From D towards DQG, one inequality at a time: the cyclopentadienyl anion (C₅H₅⁻) with C1–H1 at 1.9 Å, (8e, 7o)

The model geometry is planar D5h, with these bond lengths in Å: C1–C2, C1–C5, C2–C3, C3–C4, C4–C5 1.39; C1–H1, C2–H2, C3–H3, C4–H4, C5–H5 1.09. From there C1–H1 is set to 1.9 Å, the pieces moving rigidly. H is the Coulomb Hamiltonian of 8 electrons in the 7 natural orbitals of a ¹A₁ CASSCF/6-31G solution, with 14 inner orbitals (8 a₁, 6 b₂) kept full. This finite model is defined by its integrals in double precision, and its lower bounds say nothing about the continuum.

Orbitals (C2v labels; main atomic weights):
1 (b₁): π(C–C); C3/C4 2p 53%, C2/C5 2p 34%
2 (a₂): π(C2–C3, C4–C5); C2/C5 2p 72%, C3/C4 2p 27%
3 (b₁): π(C–C); C1 2p 47%, C3/C4 2p 38%
4 (a₁): σ(C1–H1); H1 1s 56%, C1 2p 33%
5 (a₁): σ*(C1–H1); H1 1s 42%, C1 2p 40%
6 (b₁): π*(C1–C2, C1–C5); C2/C5 2p 51%, C1 2p 40%
7 (a₂): π*(C–C); C3/C4 2p 72%, C2/C5 2p 27%

The determinant Φ with occupations |2222000⟩ lies at −191.9776 hartree. E is H's lowest singlet eigenvalue, in millihartree (mEh) from there, and −E will be called the correlation energy. Starting from the D lower bound, how much does each short violated inequality of type Q or G buy?

Energy bounds are rounded outwards (lower ones down, upper ones up). The gaps and percentages that follow come from the printed numbers.

⟨H⟩ is linear in the one- and two-electron density matrices (the moments), so its minimum under conditions that every state obeys is a lower bound, here certified in interval arithmetic. The minimizing moments are called the optimum. With annihilators a, occupations n = a†a and their total N, ⟨B†B⟩ ≥ 0 for any linear combination B of monomials aa (D), a†a† (Q) or a†a (G). The moments are spin-invariant, and obey the sum rules ⟨X(N − 8)⟩ = ⟨XS_z⟩ = 0 for X = 1 or a†a.

Full CI (142 ¹A₁ functions) gives a state Ψ with the leading weights |2222000⟩ 0.869, |2220200⟩ 0.067, |2202020⟩ 0.0090, |2112011⟩ 0.0080, |1122011⟩ 0.0075, |2022002⟩ 0.0063 and occupations 1.975, 1.956, 1.945, 1.851, 0.150, 0.065, 0.058. Ψ proves E ≤ −99.21 and is numerically exact, so a lower bound's gap to that is its own slack. D gives E ≥ −2839.2, a gap of 2762% of the correlation energy, and DQG gives E ≥ −112.67 (14%, in 0.2 s). Each step below finds a few monomials that expose a violation in the last optimum, imposes the condition on all their combinations (a small block of its matrix), and minimizes again. Progress is given as a share of the way from D to DQG. Moments are uncertified, and those of the D optimum include the occupations 3.090, 0.000, 0.868, 3.751, 0.249, 0.042, 0.000.

Step 1. The optimum violates G on orbitals 1 [π(C–C)] and 4 [σ(C1–H1)]. For B = a†₄↑a₁↓, B†B = n₁↓(1−n₄↑) = n₁↓ − n₁↓n₄↑ has the mean 0.073 in Ψ, but −4.378 in that optimum. Then E ≥ −2389.5, up by 449.7, and 16% of the way.

Step 2. The optimum violates G on orbitals 1 [π(C–C)] and 5 [σ*(C1–H1)]. For B = a†₁↑a₅↓, B†B = (1−n₁↑)n₅↓ = n₅↓ − n₁↑n₅↓ has the mean 0.001 in Ψ, but −1.833 in that optimum. Then E ≥ −2316.0, up by 73.5, and 19% of the way.

Step 3. The optimum violates G on orbitals 1, 3 [π(C–C)]. Take B₁ = a†₃↑a₁↓ and B₂ = a†₁↑a₃↓.
rounded mean of | Ψ | after step 2
B₁†B₁ = n₁↓(1−n₃↑) = n₁↓ − n₁↓n₃↑ | 0.023 | −0.331
B₂†B₂ = (1−n₁↑)n₃↓ = n₃↓ − n₁↑n₃↓ | 0.008 | −0.633
B₁†B₂ = a†₁↓a₃↑a†₁↑a₃↓ = −a†₁↑a†₁↓a₃↓a₃↑ | −0.007 | 2.180
The last column's −0.633 for B₂ is already impossible, and the cross term makes it worse. For B = B₁ − B₂, ⟨B†B⟩ = −0.331 − 0.633 − 2×2.180 = −5.324, against 0.045 in Ψ. Then E ≥ −2076.5, up by 239.5, and 28% of the way.

Step 4. The optimum violates G on orbital 1 [π(C–C)]. For B = a†₁↑a₁↓, B†B = (1−n₁↑)n₁↓ = n₁↓ − n₁↑n₁↓ has the mean 0.008 in Ψ, but −1.185 in that optimum. Then E ≥ −2026.9, up by 49.6, and 30% of the way.

Step 5. The optimum violates Q on orbital 4 [σ(C1–H1)]. For B = a†₄↑a†₄↓, B†B = (1−n₄↑)(1−n₄↓) = 1 − n₄↑ − n₄↓ + n₄↑n₄↓ has the mean 0.071 in Ψ, but −0.826 in that optimum. Then E ≥ −1981.6, up by 45.3, and 31% of the way.

Step 6. The optimum violates G on orbitals 1, 3 [π(C–C)], 4 [σ(C1–H1)] and 5 [σ*(C1–H1)]. Take B₁ = a†₁↑a₅↓ and B₂ = a†₃↑a₄↓.
rounded mean of | Ψ | after step 5
B₁†B₁ = (1−n₁↑)n₅↓ = n₅↓ − n₁↑n₅↓ | 0.001 | 0.000
B₂†B₂ = (1−n₃↑)n₄↓ = n₄↓ − n₃↑n₄↓ | 0.022 | −0.172
B₁†B₂ = a†₅↓a₁↑a†₃↑a₄↓ = −a†₃↑a†₅↓a₄↓a₁↑ | 0.000 | 1.272
The last column's −0.172 for B₂ is already impossible, and the cross term makes it worse. For B = B₁ − B₂, ⟨B†B⟩ = 0.000 − 0.172 − 2×1.272 = −2.716, against 0.023 in Ψ. Then E ≥ −1873.8, up by 107.8, and 35% of the way.

Step 7. The optimum violates G on orbitals 1, 3 [π(C–C)] and 6 [π*(C1–C2, C1–C5)]. Take B₁ = a†₃↓a₆↓ and B₂ = a†₁↑a₃↑.
rounded mean of | Ψ | after step 6
B₁†B₁ = (1−n₃↓)n₆↓ = n₆↓ − n₃↓n₆↓ | 0.017 | −0.163
B₂†B₂ = (1−n₁↑)n₃↑ = n₃↑ − n₁↑n₃↑ | 0.013 | −0.344
B₁†B₂ = a†₆↓a₃↓a†₁↑a₃↑ = a†₁↑a†₆↓a₃↓a₃↑ | 0.000 | 1.337
The last column's −0.344 for B₂ is already impossible, and the cross term makes it worse. For B = B₁ − B₂, ⟨B†B⟩ = −0.163 − 0.344 − 2×1.337 = −3.181, against 0.030 in Ψ. Then E ≥ −1807.6, up by 66.2, and 38% of the way.

Step 8. The optimum violates G on orbitals 1 [π(C–C)], 2 [π(C2–C3, C4–C5)] and 3 [π(C–C)]. Take B₁ = a†₂↑a₃↑ and B₂ = a†₂↑a₁↑.
rounded mean of | Ψ | after step 7
B₁†B₁ = (1−n₂↑)n₃↑ = n₃↑ − n₂↑n₃↑ | 0.019 | 0.111
B₂†B₂ = n₁↑(1−n₂↑) = n₁↑ − n₁↑n₂↑ | 0.022 | −0.306
B₁†B₂ = (1 − n₂↑)a†₃↑a₁↑ | 0.000 | −0.999
The last column's −0.306 for B₂ is already impossible, and the cross term makes it worse. For B = B₁ + B₂, ⟨B†B⟩ = 0.111 − 0.306 − 2×0.999 = −2.193, against 0.041 in Ψ. Then E ≥ −1773.1, up by 34.5, and 39% of the way.

Step 9. The optimum violates Q on orbital 5 [σ*(C1–H1)]. For B = a†₅↑a†₅↓, B†B = (1−n₅↑)(1−n₅↓) = 1 − n₅↑ − n₅↓ + n₅↑n₅↓ has the mean 0.921 in Ψ, but −1.261 in that optimum. Then E ≥ −1738.8, up by 34.3, and 40% of the way.

Step 10. The optimum violates G on orbitals 1 [π(C–C)] and 4 [σ(C1–H1)]. For B = a†₁↑a₄↓, B†B = (1−n₁↑)n₄↓ = n₄↓ − n₁↑n₄↓ has the mean 0.011 in Ψ, but −0.555 in that optimum. Then E ≥ −1688.5, up by 50.3, and 42% of the way.

Some later steps, taken in the same way:
step | type | the block's lowest eigenvalue | E ≥ | of the way | gap over −E
15 | G | −0.60 | −1525.4 | 48% | 1438%
20 | G | −0.50 | −1380.9 | 53% | 1292%
30 | G | −0.47 | −1228.0 | 59% | 1138%
40 | Q | −0.23 | −1088.7 | 64% | 997%

At step 10, withdrawing the block of step 1, 2, 3, 4, 5, 6, 7, 8, 9 or 10 would cost 0.3, under 0.1, 30.7, 12.7, 286.9, 105.3, 68.9, 47.2, 45.6 or 50.3 mEh. After step 40, the whole matrices still have an eigenvalue of −0.47 in Q and −2.7 in G.